Spectral gap of a quantum graph with eight vertices and 14 wires

The wires are BF, CD, DF, FH of length 1; AC, AG, BE, CE, FG of length 2; AB, AE, DE, DH, GH of length 4. The Hamiltonian is −d²/dx², with ψ continuous and outgoing slopes that add up to zero at each vertex, so λ₁ = 0. Bound the gap λ₂. Does an extra wire raise it or lower it?

Bounds are rounded outwards (lower ones down, upper ones up). Percentages and ratios come from the printed bounds.

No single cut disconnects the graph, so rearrangement compares it with a ring of the same length 34: λ₂ ≥ π²/289 ≥ 0.0341.

From above, take ψ linear on each wire, with A = −4, B = −2, C = −4, D = 1, E = −9, F = 5, G = 8, H = 11.

wire | ℓ | ∫ψ′² | ∫ψ | ∫ψ²
AB | 4 | 1 | −12 | 112/3
AC | 2 | 0 | −8 | 32
AE | 4 | 25/4 | −26 | 532/3
AG | 2 | 72 | 4 | 32
BE | 2 | 49/2 | −11 | 206/3
BF | 1 | 49 | 3/2 | 19/3
CD | 1 | 25 | −3/2 | 13/3
CE | 2 | 25/2 | −13 | 266/3
DE | 4 | 25 | −16 | 292/3
DF | 1 | 16 | 3 | 31/3
DH | 4 | 25 | 24 | 532/3
FG | 2 | 9/2 | 13 | 86
FH | 1 | 36 | 8 | 67
GH | 4 | 9/4 | 38 | 364
all | 34 | 299 | 4 | 3746/3

With its mean removed, λ₂ ≤ 299/(3746/3 − 4²/34) = 15249/63658 ≤ 0.2396.

On all such functions, ∫ψ′² − 0.21∫ψ² has the diagonal (0.66, 1.26, 1.65, 1.8, 0.66, 3.15, 0.69, 0.87) and the off-diagonals −1.035 for ℓ = 1, −0.57 for ℓ = 2 and −0.39 for ℓ = 4. Of its pivots 0.660, 1.03, 1.05, 0.777, −4.57, 2.92, 0.603, 0.281, one is negative, so these functions' gap exceeds 0.21. The rest of a general ψ vanishes at the vertices, adds its energy without a cross term, and costs at least π²/16. By Cauchy–Schwarz, 1/λ₂ ≤ 1/0.21 + 16/π², so λ₂ ≥ 0.1566. Dividing the wires into equal elements, the same two arguments give:

length | nodes | lower | upper | width/upper | time
1 | 28 | 0.1907 | 0.1945 | 2.0% | 2 ms
1/2 | 62 | 0.19123 | 0.19217 | 0.49% | 3 ms
1/4 | 130 | 0.19135 | 0.19159 | 0.13% | 9 ms
1/8 | 266 | 0.191386 | 0.191445 | 0.031% | 40 ms

On a wire of length ℓ, a solution of energy k² is fixed by its end values, which allows an exact count. The number of levels below k² is Σ⌊kℓ/π⌋ plus the number of negative Gaussian pivots of the vertex matrix with diagonal Σ cot kℓ and off-diagonals −1/sin kℓ.

Here every kℓ is below π, so only the pivots count.

k | pivots, A to H | count
0.43748 | 1.31, 2.00, 2.00, 1.13, −29.5, 6.37, 1.20, 0.00031 | 1
0.43749 | 1.31, 2.00, 2.00, 1.13, −29.5, 6.37, 1.20, −1.3×10⁻⁵ | 2

The count alone gives 0.1913887 ≤ λ₂ ≤ 0.1913976, and its lower bound is 5.6 times the first one.

An extra wire adds both a connection and some length. The same count is repeated for four of the 28 pairs of vertices, starting where the trial ψ differs most.

added | ℓ | trial ψ at its vertices | new λ₂ ≥ | new λ₂ ≤ | change of midpoint
EH | 1 | −9, 11 | 0.25825 | 0.25826 | +35%
EH | 3 | −9, 11 | 0.23259 | 0.23260 | +22%
EH | 8 | −9, 11 | 0.14221 | 0.14222 | −26%
BG | 1 | −2, 8 | 0.20417 | 0.20418 | +6.7%
BG | 3 | −2, 8 | 0.19634 | 0.19635 | +2.6%
BG | 8 | −2, 8 | 0.12994 | 0.12995 | −32%
FH | 1 | 5, 11 | 0.19709 | 0.19710 | +3.0%
FH | 3 | 5, 11 | 0.17650 | 0.17651 | −7.8%
FH | 8 | 5, 11 | 0.11238 | 0.11239 | −41%
GH | 1 | 8, 11 | 0.18455 | 0.18456 | −3.6%
GH | 3 | 8, 11 | 0.16655 | 0.16656 | −13%
GH | 8 | 8, 11 | 0.10675 | 0.10676 | −44%

Among these, the largest rise is 35%, for EH of length 1, and the largest fall is 44%, for GH of length 8.